Onsager's lower bound for At³⁰⁺

The astatine ion At³⁰⁺ has 55 electrons and a fixed nucleus, with H = Σᵢ(−½∇ᵢ² − 85/rᵢ) + W (continuum, nonrelativistic, atomic units), where W sums 1/rᵢⱼ over 1485 pairs. Bound its lowest energy E by replacing W with a one-electron potential.

Bounds are rounded outwards (lower ones down, upper ones up). Gaps and percentages come from the printed numbers.

The Hartree–Fock determinant [Kr] 4d¹⁰ 4f⁹ ⁶H° gives E ≤ −20836. Its repulsion, 5854, is a spherical Hartree energy of 6198 less X = 344 for exchange and self-interaction. Dropping W leaves hydrogenic shells with 2, 8, 18 and 27 electrons, so E ≥ −85²(2/2 + 8/8 + 18/18 + 27/32) ≥ −27772.

Smear each electron into a unit cloud ∝ exp(−|x − xᵢ|²/s²). By Newton's theorem two clouds repel by at most 1/rᵢⱼ, and the 55 clouds minus any screening charge σ have positive Coulomb energy, a square that we drop. If σ is a sum of Gaussians with charges q and radii a,

W ≥ Σᵢu(rᵢ) − D,  u(r) = Σq erf(r/√(a² + s²))/r − 1/(√(2π)s),  D = ΣΣqq′/√(π(a² + a′²)).

The electrons are now independent, so E is at least the sum of the 55 lowest levels of −½∇² − 85/r + u, less D. One Gaussian, with q = 46.5, a = 0.16 and s = 0.048, makes u = 46.5 erf(r/√0.027904)/r − 1/(0.048√(2π)) and D = 46.5²/(0.16√(2π)) ≤ 5391.34. Sturm counts bound the levels from below, per electron: 1s² −3308.26, 2s² −617.53, 2p⁶ −612.03, 3s² −177.38, 3p⁶ −169.79, 3d¹⁰ −152.66, 4s² −81.92, 4p⁶ −78.12, 4d¹⁰ −70.10, 4f⁹ −57.30, so E ≥ −16273.12 − 5391.34 ≥ −21665.

Mean radii run from 0.018 to 0.39, so let each electron take, at each r, the allowed s that makes u largest. Each row refits the parameters (the first four rows start from the later ones), and its gap is measured from −20836.

Gaussians in σ | total charge | allowed widths | E ≥ | gap | gap/X | seconds
1 | 46.5 | 0.048 | −21665 | 829 | 2.41 | 1
4 | 55.1 | 0.04 | −21428 | 592 | 1.72 | 1
4 | 55.1 | 0.024, 0.072 | −21251 | 415 | 1.21 | 1
4 | 55.07 | 0.02, 0.044, 0.1 | −21205 | 369 | 1.07 | 1
1 | 45.6 | all | −21509 | 673 | 1.96 | 0.6
2 | 53.5 | all | −21192 | 356 | 1.03 | 0.9
3 | 54.8 | all | −21165 | 329 | 0.956 | 2
4 | 54.9 | all | −21163 | 327 | 0.951 | 4

Of the first row's gap, more Gaussians alone remove 29%, free widths alone 19%, and both 61%.

With the single width 0.04, (q, a) = (1.7, 0.04), (3.5, 0.056), (16.4, 0.11), (33.5, 0.32) gives D ≤ 5820.29 and, per electron, the lower bounds 1s² −3260.51, 2s² −594.72, 2p⁶ −583.31, 3s² −174.63, 3p⁶ −166.52, 3d¹⁰ −148.31, 4s² −70.68, 4p⁶ −66.82, 4d¹⁰ −58.94, 4f⁹ −48.17, so E ≥ −15607.01 − 5820.29 ≥ −21428.

The last row's (q, a) = (1.7, 0.017), (5.6, 0.048), (15.6, 0.12), (32, 0.32) gives D ≤ 6099.36 (the unrounded sum of self-energies near 67.8, 261, 809, 1277 and cross terms near 211, 247, 192, 763, 625, 1648). At a few radii, with one term for each Gaussian and the smeared electron's self-energy last, adding the terms as rounded:

r | best s | u(r) | screened charge 85 − ru
0.01 | 0.012 | 86 + 126 + 146 + 113 − 33 = 438 | 80.6
0.02 | 0.015 | 67 + 119 + 144 + 113 − 27 = 416 | 76.7
0.05 | 0.024 | 33.4 + 91.0 + 136.2 + 111.6 − 16.6 = 355.6 | 67.2
0.1 | 0.037 | 17.0 + 54.9 + 115.4 + 108.6 − 10.8 = 285.1 | 56.5
0.2 | 0.064 | 8.5 + 28.0 + 75.1 + 98.2 − 6.2 = 203.6 | 44.3
0.5 | 0.15 | 3.40 + 11.20 + 31.19 + 61.09 − 2.66 = 104.22 | 32.9
1 | 0.39 | 1.70 + 5.60 + 15.59 + 31.84 − 1.02 = 53.71 | 31.3

Its lowest levels, beside those of the bare nucleus:

subshell | electrons | −85²/2n² | level ≥ | running sum
1s | 2 | −3613 | −3192.07 | −6384.14
2s | 2 | −903 | −577.75 | −7539.64
2p | 6 | −903 | −560.15 | −10900.54
3s | 2 | −401 | −169.10 | −11238.74
3p | 6 | −401 | −160.39 | −12201.08
3d | 10 | −401 | −143.75 | −13638.58
4s | 2 | −226 | −65.12 | −13768.82
4p | 6 | −226 | −61.12 | −14135.54
4d | 10 | −226 | −53.63 | −14671.84
4f | 9 | −226 | −43.52 | −15063.52

So E ≥ −15063.52 − 6099.36 ≥ −21163, and the gap of 327 is 1.6% of the upper bound's size and 5.6% of the repulsion. Deleting each Gaussian in turn, without refitting, costs 62, 308, 1006 and 1383.

Evaluating each step in the determinant splits the gap (uncertified):

source | first row | last row
smearing | 362 | 143
square: clouds about their spherical mean | 235 | 181
square: that mean minus σ | 202 | 1
the rest: orbital relaxation, mesh and rounding | 30 | 2

The hole energy, u minus the potential of σ, stands in for exchange. Per electron:

orbital | ⟨r⟩ | s there | exchange | hole energy | ratio
1s | 0.018 | 0.014 | −29.9 | −45.7 | 1.5
2s | 0.075 | 0.031 | −12.4 | −21.6 | 1.7
2p | 0.063 | 0.027 | −12.3 | −23.9 | 1.9
3s | 0.19 | 0.061 | −6.24 | −11.4 | 1.8
3p | 0.18 | 0.058 | −6.11 | −12.0 | 2.0
3d | 0.15 | 0.050 | −5.96 | −12.7 | 2.1
4s | 0.39 | 0.12 | −3.26 | −6.02 | 1.8
4p | 0.39 | 0.12 | −3.11 | −6.09 | 2.0
4d | 0.39 | 0.12 | −2.82 | −6.09 | 2.2
4f | 0.37 | 0.11 | −2.65 | −6.01 | 2.3

Summed over the determinant's electrons, hole energies overshoot exchange by 32, 88, 113 and 86 in shells n = 1, 2, 3 and 4. The gap is 7.8 times the 4f orbital's binding energy, 42.1, far too coarse for ionization energies.